Band bottom of a tetragonal array of quantum dots with space group P4/mmm

A particle in the infinite continuum has H = −∇²/(4π²) + V. The cell is spanned by perpendicular vectors of lengths 1, 1 and 1.25. With centres in fractional coordinates, V = −0.6 in a ball of radius 0.29 centred at (0, 0, 1/2); and V = 0 elsewhere. Bound its least energy E₀.

Bounds are rounded outwards (lower ones down, upper ones up), and each term in a sum's upper bound is rounded up. Percentage widths come from the printed numbers.

The balls fill f = (4π/3)×0.29³/1.25 ≈ 0.081728 of the cell. So ⟨V⟩ ≈ −0.049037, its variance is σ² ≈ 0.02702, and −0.6 ≤ E₀ ≤ −0.0490. Wave vectors are listed in the reciprocal basis, so exp(2πi G·r) is periodic for integers G = (h, j, l), and |G|² = h² + j² + 0.64l². The ground state is periodic, and every wave but the constant has kinetic energy t = |G|² ≥ 0.64. Temple's bound is ⟨V⟩ − σ²/(0.64 − 0.6 − ⟨V⟩) ≥ −0.353. Capping all those t at 0.64 lowers H to 0.64 + V minus 0.64 times the projector on the constant. So E is a lower bound if 0.64 + V − E is positive, with harmonic mean at least 0.64. At E = −0.1583 that mean is 1/(0.081728/0.1983 + 0.918272/0.7983) ≈ 0.64003.

The Fourier coefficients are V(G) = V f F S, where F = 3(sin x − x cos x)/x³ at x = 2π|G| × radius, and S is the mean of exp(−2πi G·r) over the centres. Let w sum |V(G)|² over a set of equivalent G, so that by Parseval the w total σ². Off the constant, H ≥ t − 0.6, so by the Schur complement any E below 0.04 with Σ w/(t − 0.6 − E) ≤ ⟨V⟩ − E is a lower bound. Try E = −0.0924, with F and w calculated from unrounded values:

G | count | t | x | F | S | w | w/(t − 0.5076) ≤
(0, 0, 1) | 2 | 0.64 | 1.46 | 0.803 | −1 | 0.003101 | 0.02343
(1, 0, 0) | 4 | 1 | 1.82 | 0.705 | 1 | 0.004781 | 0.00971
(1, 0, 1) | 8 | 1.64 | 2.33 | 0.551 | −1 | 0.005848 | 0.00517
(1, 1, 0) | 4 | 2 | 2.58 | 0.475 | 1 | 0.002175 | 0.00146
(0, 0, 2) | 2 | 2.56 | 2.92 | 0.371 | 1 | 0.000662 | 0.00033
(1, 1, 1) | 8 | 2.64 | 2.96 | 0.357 | −1 | 0.002458 | 0.00116
(1, 0, 2) | 8 | 3.56 | 3.44 | 0.221 | 1 | 0.000941 | 0.00031
(2, 0, 0) | 4 | 4 | 3.64 | 0.168 | 1 | 0.000272 | 0.00008

The remaining 0.00678, or 25% of σ², has t ≥ 4.56 and adds at most 0.00168. The total, 0.04333, is under ⟨V⟩ − E ≥ 0.04336, so E₀ ≥ −0.0924, which beats −0.1583.

In real space, cut out a ball of radius 0.5 around each dot, with a free (Neumann) wall, which can only lower the energy. These don't overlap, and H ≥ 0 between them. At E = −0.1419 the radial solution sin(qr)/r has q ≈ 4.253, no node, and u′/u ≈ −1.956 at r = 0.29. The outer solution, with decay rate 2.367 and no slope at the wall, has the lower value −1.957 there. Joined, they make a positive u with Hu ≥ Eu, so E₀ ≥ −0.1419, which is no better than −0.0924.

Now keep all waves below t = Λ, and write [g] for a function's matrix in them. Schur's bound subtracts ([V²] − [V]²)/(Λ − 0.6 − E) from [V]. Capping the kinetic energy at Λ replaces [V] by [1/(Λ + V − E)]⁻¹ − Λ + E, since a positive g is at least [1/g]⁻¹. Either way, E is a lower bound if t plus that matrix has no eigenvalue below E.

waves | Λ | Ritz (upper) | Schur | capped | width/(⟨V⟩ − E₀) | time
1 | 0.640 | −0.04 | −0.18 | −0.16 | 530% | 5 ms
19 | 2.56 | −0.0676 | −0.0778 | −0.0763 | 38% | 6 ms
41 | 4.56 | −0.0708 | −0.0738 | −0.0736 | 12% | 8 ms
139 | 9.64 | −0.07129 | −0.07232 | −0.07229 | 4.4% | 33 ms
399 | 18.2 | −0.07161 | −0.07194 | −0.07193 | 1.4% | 0.3 s
1011 | 33.4 | −0.07167 | −0.07180 | −0.07180 | 0.57% | 2.1 s

So −0.07180 ≤ E₀ ≤ −0.07167. The table's percentages take ⟨V⟩ − E₀ as 0.022633. From 139 waves on, the width falls about as Λ^−1.6. The Ritz state has kinetic energy 0.031, and 17% of its weight in the balls, which fill 8.2%.

Second-order perturbation theory has Σw/t ≈ 0.00485 + 0.00478 + 0.00357 + 0.00109 + 0.00026 + 0.00093 + 0.00026 + 0.00007, plus at most 0.00149. Its energy, in [−0.0664, −0.0648], is provably too high.

At other strengths:

V scaled by | ⟨V⟩ | capped, one wave | E₀ from 399 waves
−1 | 0.0490 | 0.0258 | [0.03658, 0.03673]
0.25 | −0.0123 | −0.0156 | [−0.01337, −0.01335]
1 | −0.0490 | −0.1583 | [−0.07193, −0.07161]
4 | −0.1961 | −1.8287 | [−0.934, −0.923]